A moment hierarchy for spins 5/2 on a polyhedron of 3 triangles, 3 quadrilaterals, 3 pentagons and 1 hexagon

All 13 sites have spin s = 5/2. H = Σ J Sᵢ·Sⱼ over 21 bonds:
J = 1 on the path 1–2–…–13, 1–4, 1–5, 2–8, 3–13, 5–7, 5–11, 5–12, 6–9, 10–13
It has 1.3×10¹⁰ states and 6 site symmetries. Enclose its ground-state energy E₀.

Bounds, including those in the coupled state's steps, are rounded outwards (lower ones down, upper ones up). Gaps and percentages come from the printed bounds.

Luttinger–Tisza. As a matrix, J + diag(μ) ⪰ 0 for μ = 2.07 on {1,4,6,7,11,12}, 2.94 on {2,3,8,9,10,13} and 2.1 on {5}. Then H + ½Σ μSᵢ² is a sum of squares, and E₀ ≥ −½Σ μ s(s+1) = −½(6×2.07×8.75 + 6×2.94×8.75 + 2.1×8.75) ≥ −140.70. With s² instead, unentangled states have ⟨H⟩ ≥ −100.50.

Or split H into solvable pieces and their symmetry images, and add up the minima. S(A) sums the spins on the sites A:
  0.5 S₂·S(1,3,8) ≥ −0.5×(5/2)×(15/2 + 1) = −10.625 [6 images]
  0.5 S(1,4,5)² ≥ 0.5×(1/2)×(3/2) = 0.375; likewise S(5,6,7)² and S(5,11,12)²
  0.5 S₁·S₂ ≥ −0.5×(5/2)×(5/2 + 1) = −4.375; likewise S₃·S₄, S₆·S₉, S₇·S₈, S₁₀·S₁₁ and S₁₂·S₁₃
Pairs in several pieces get their full J: 2×0.5 = 1 on 1–2, 2–3, 2–8 (and pairs equivalent by symmetry). Subtract the squares' s(s+1) terms, 4.5×8.75 = 39.375. So E₀ ≥ −6×10.625 + 3×0.375 − 6×4.375 − 39.375 = −128.25. Luttinger–Tisza's optimum would make 0.5 S₂·S(1,3,8) ≈ −12.9, below its minimum.

From above, couple spins of sizes a and b to c (a ⊗ b → c), step by step. In a coupled state Sᵢ acts as gᵢS(A) (projection theorem), with g = 1 at first. Joining A to B adds the energy K times the product S(A)·S(B), where K = Σ J gᵢgⱼ over the bonds between them:
  Align S(1,6,12) to 15/2: g = 1/3.
  Align S(2,4) to 5: g = 1/2.
  Align S(9,11,13) to 15/2: g = 1/3.
  S(9,11,13) with S₁₀, 15/2 ⊗ 5/2 → 5: product (30 − 63.75 − 8.75)/2 = −21.25, K = 3×1×(1/3) = 1, energy −21.25; g scales by (63.75 − 21.25)/30 = 17/12 and −5/12.
  S(2,4) with S(9,10,11,13), 5 ⊗ 5 → 10: product (110 − 30 − 30)/2 = 25, K = 0, energy 0; g scales by 1/2 and 1/2.
  S(2,4,9,10,11,13) with S₃, 10 ⊗ 5/2 → 15/2: product (63.75 − 110 − 8.75)/2 = −27.5, K = 2×1×(1/4) + 1×(17/72) = 53/72, energy −2915/144; g scales by (110 − 27.5)/63.75 = 22/17 and −5/17.
  S(2,3,4,9,10,11,13) with S₇, 15/2 ⊗ 5/2 → 10: product (110 − 63.75 − 8.75)/2 = 18.75, K = 0, energy 0; g scales by (63.75 + 18.75)/110 = 3/4 and 1/4.
  S(2,3,4,7,9,10,11,13) with S₈, 10 ⊗ 5/2 → 15/2: product (63.75 − 110 − 8.75)/2 = −27.5, K = 1×(33/136) + 1×(1/4) + 1×(11/48) = 589/816, energy < −19.849; g scales by (110 − 27.5)/63.75 = 22/17 and −5/17.
  S(1,6,12) with S(2,3,4,7…11,13), 15/2 ⊗ 15/2 → 3: product (12 − 63.75 − 63.75)/2 = −57.75, K = 2×1×(363/1156)×(1/3) + 1×(11/34)×(1/3) + 3×1×(121/408)×(1/3) = 1419/2312, energy < −35.444; g scales by 1/2 and 1/2.
  S(1,2,3,4,6…13) with S₅, 3 ⊗ 5/2 → 1/2: product (0.75 − 12 − 8.75)/2 = −10, K = 3×1×(1/6) + 1×(363/2312) + 1×(11/68) + 1×(121/816) > 0.96705, energy < −9.670.
So E₀ ≤ −21.25 − 2915/144 − 19.849 − 35.444 − 9.670 < −106.45, with S = 1/2.

Matrix-product states of spin 1/2 keeping 10, 30, 100 and 300 multiplets (21 s) certify E₀ ≤ −111.31, −112.93, −113.25 and −113.27. From below, minimize ⟨H⟩ over moments that obey ⟨O†O⟩ ≥ 0 for O in a growing span of operators, and two commutator conditions that any ground state meets. Quadratics are Sᵢ·Sⱼ, Sᵢ×Sⱼ and the symmetric traceless tensors SᵢᵃSⱼᵇ (also with i = j). Gaps are relative to the best trial energy, −113.27:
  the identity and the 13 spins, which is Luttinger–Tisza with the best μ (16 moments, <0.1 s): E₀ ≥ −140.53, gap 24%
  + quadratics on the 21 bonds (170 moments, 0.1 s): E₀ ≥ −115.69, gap 2.1%
  + quadratics on 57 pairs within distance 2 (525 moments, 0.5 s): E₀ ≥ −114.43, gap 1.0%
  + quadratics on all 78 pairs (558 moments, 0.9 s): E₀ ≥ −114.19, gap 0.81%
  + ⟨[H, Sᵢ·Sⱼ×Sₖ]⟩ = 0 (558 moments, 0.8 s): E₀ ≥ −114.12, gap 0.75%
  + ⟨[O†, [H, O]]⟩ ≥ 0 (558 moments, 3 s): E₀ ≥ −114.02, gap 0.66%
  + Sᵢ(Sⱼ·Sₖ) and Sᵢ·Sⱼ×Sₖ on connected sites (2770 moments, 13 s): E₀ ≥ −113.44, gap 0.15%
So −8.727 ≤ E₀/13 ≤ −8.713. Entanglement gains at least −100.5 + 113.27 = 12.77, and the enclosure's width, 0.17, is 1.3% of that.

The quadratics gain 26.34 in reaching −114.19. That bound falls to −116.62 (9% of the gain lost) without Sᵢ·Sⱼ, falls to −133.04 (72% of the gain lost) without Sᵢ×Sⱼ and barely changes without the tensors.

Uncertified mean ⟨Sᵢ·Sⱼ⟩ in the last relaxation (trial state in brackets), for 39 of the 78 pairs:
  distance 1: −6.92 (−6.95) on 6 pairs like 1–2, −5.90 (−5.99) on 3 pairs like 1–4, −2.38 (−2.29) on 6 pairs like 1–5, −6.74 (−6.72) on 3 pairs like 2–3, −6.57 (−6.56) on 3 pairs like 2–8
  distance 2: 5.61 (5.63) on 6 pairs like 1–3, 5.42 (5.44) on 6 pairs like 1–6
  distance 3: −5.36 (−5.40) on 6 pairs like 1–9
The pieces' gap of 13% arises as the trial state's unrounded correlations give 0.5 S₂·S(1,3,8) ≈ −10.12 against −10.625, 0.5 S(1,4,5)² ≈ 2.5 against 0.375 and 0.5 S₁·S₂ ≈ −3.47 against −4.375.

With ⟨H⟩ at most the trial energy, quadratics and commutators certify that in any ground state ⟨Sᵢ·Sⱼ⟩, averaged over the 6 pairs like 1–5, is in [−3.04, −1.92], out of [−8.75, 6.25]. Likewise S(S+1) ≤ 11, so the total spin is at most 5/2.